Bounds on the spin states of a linear bridge between two e_g¹ ions

The cluster has five orbitals and four electrons, with model parameters in eV:
- ions A and B: orbitals z² and x²−y² at ε = 1.4; U = 4, J = 0.8
- ligand L: orbital z at ε = −4; U = 4
Each atom has Σ εᵢnᵢ + U Σ nᵢ↑nᵢ↓, plus Kanamori's (U − 5J/2)nᵢnⱼ − 2J Sᵢ·Sⱼ + J(c†ᵢ↑c†ᵢ↓cⱼ↓cⱼ↑ + h.c.) for each pair of its orbitals. The hopping −t Σσ (c†ᵢσ cⱼσ + h.c.) has t = 1 for A(z²)–L(z) and B(z²)–L(z).

E(S) is this finite model's lowest energy with total spin S, measured from −1.2 eV, the rounded minimum without hopping. Which spin is lowest, and how much of the Hilbert space does a proof need?

Bounds are rounded outwards (lower ones down, upper ones up, after a tiny safety margin that can shift even round values). Unless stated otherwise, differences and percentages come from the printed numbers, and those marked ≤ are rounded up.

Write n(s) for an atom with n electrons and spin s. The atomic multiplets used below are
- A and B: 1(1/2) at 1.4; 2(1) at 4.4; 2(0) at 6; 3(1/2) at 12.2
- L: 0(0) at 0; 1(1/2) at −4; 2(0) at −4

Sort the states of spin S into classes by the multiplet on each atom, merging classes that differ by a symmetry of the bond pattern. If a state's parts have lengths xₖ, then ⟨H⟩ ≥ Σ fₖxₖ² − 2Σ τₖₗxₖxₗ, where fₖ is class k's atomic energy and τₖₗ, for l < k, is the norm of the hopping between two classes. So this comparison matrix's lowest eigenvalue bounds E(S) from below. H also conserves the parity of the electron count in each of {A(z²), L(z), B(z²)}, A(x²−y²) and B(x²−y²), so each parity sector can have its own matrix, and E(S) is at least the least of their bounds. Numerically a lowest state lies in (even, odd, odd) for S = 0 and 1. There the matrix has six classes for S = 0 and six classes for S = 1.

class | A L B | f | τ to earlier rows, S = 0 | τ to earlier rows, S = 1 | x² at the bound, S = 0 | true weight
1 | 1(1/2) 2(0) 1(1/2) | 0 | – | – | 0.793 | 0.793
2 | 2(1) 1(1/2) 1(1/2) | 3 | 1.73 to 1 | 1.73 to 1 | 0.174 | 0.174
3 | 2(0) 1(1/2) 1(1/2) | 4.6 | 1.00 to 1 | 1.00 to 1 | 0.028 | 0.028
4 | 2(1) 0(0) 2(1) | 10 | 1.41 to 2 | 1.41 to 2 | 0.003 | 0.003
5 | 2(1) 0(0) 2(0) | 11.6 | no such state | 1.00 to 2, 1.00 to 3 | – | –
6 | 2(0) 0(0) 2(0) | 13.2 | 1.41 to 3 | no such state | 0.0003 | 0.0003
7 | 3(1/2) 0(0) 1(1/2) | 14.8 | 1.22 to 2, 0.707 to 3 | 1.22 to 2, 0.707 to 3 | 0.002 | 0.002

With their entries unrounded, the matrices' lowest eigenvalues are at least −0.99964 and −1.02321. Next, keep all states below a cut in f. Alone they give an upper bound. Keeping their coupling to the rest, whose own block is replaced by floors from its comparison matrix, gives a lower bound. For S = 0 the cuts keep 4, 4, 22, 30 and 47 of 50 states. The last row is a verified diagonalization, and the others took 0.2 s in all.

method | E(0) | E(1)
classes by charge alone | ≥ −1.2257 | ≥ −1.2700
classes by multiplet | ≥ −1.1452 | ≥ −1.3028
classes by multiplet and parity | ≥ −0.9997 | ≥ −1.0233
cut at 1 eV | [−1.000, 0.001] | [−1.024, 0.001]
cut at 3 eV | [−1.000, 0.001] | [−1.024, 0.001]
cut at 6 eV | [−0.9997, −0.9415] | [−0.9985, −0.9415]
cut at 10 eV | [−0.9997, −0.9415] | [−0.9985, −0.9415]
cut at 16 eV | [−0.9997, −0.9996] | [−0.9985, −0.9984]
all states | [−0.99964, −0.99963] | [−0.99844, −0.99843]

For S = 0 the multiplet bound in the sector shown is tight to 10⁻⁶ eV before rounding. Finer classes needn't help: for S = 1, splitting the charge classes by multiplet lowers the bound. The ground state is a singlet, as the same diagonalization puts the spins not shown at or above 2.725 eV, and the triplet is 1.19 to 1.21 meV higher. Given its upper bound, the rows down to the cut at 6 eV already exclude the other spin shown. Comparing the bounds by multiplet and parity with each other would wrongly favour S = 1.

With every hopping scaled, the bound by multiplet and parity and a numerical eigenvector give these brackets.

factor | E(0) | E(1) | width/|E(0)|
0.25 | [−0.07482, −0.07481] | [−0.07499, −0.07479] | ≤0.02%
0.5 | [−0.28592, −0.28591] | [−0.2883, −0.2857] | ≤0.01%
1.5 | [−1.94459, −1.94458] | [−2.017, −1.941] | ≤0.01%
2 | [−3.01790, −3.01789] | [−3.162, −3.013] | ≤0.01%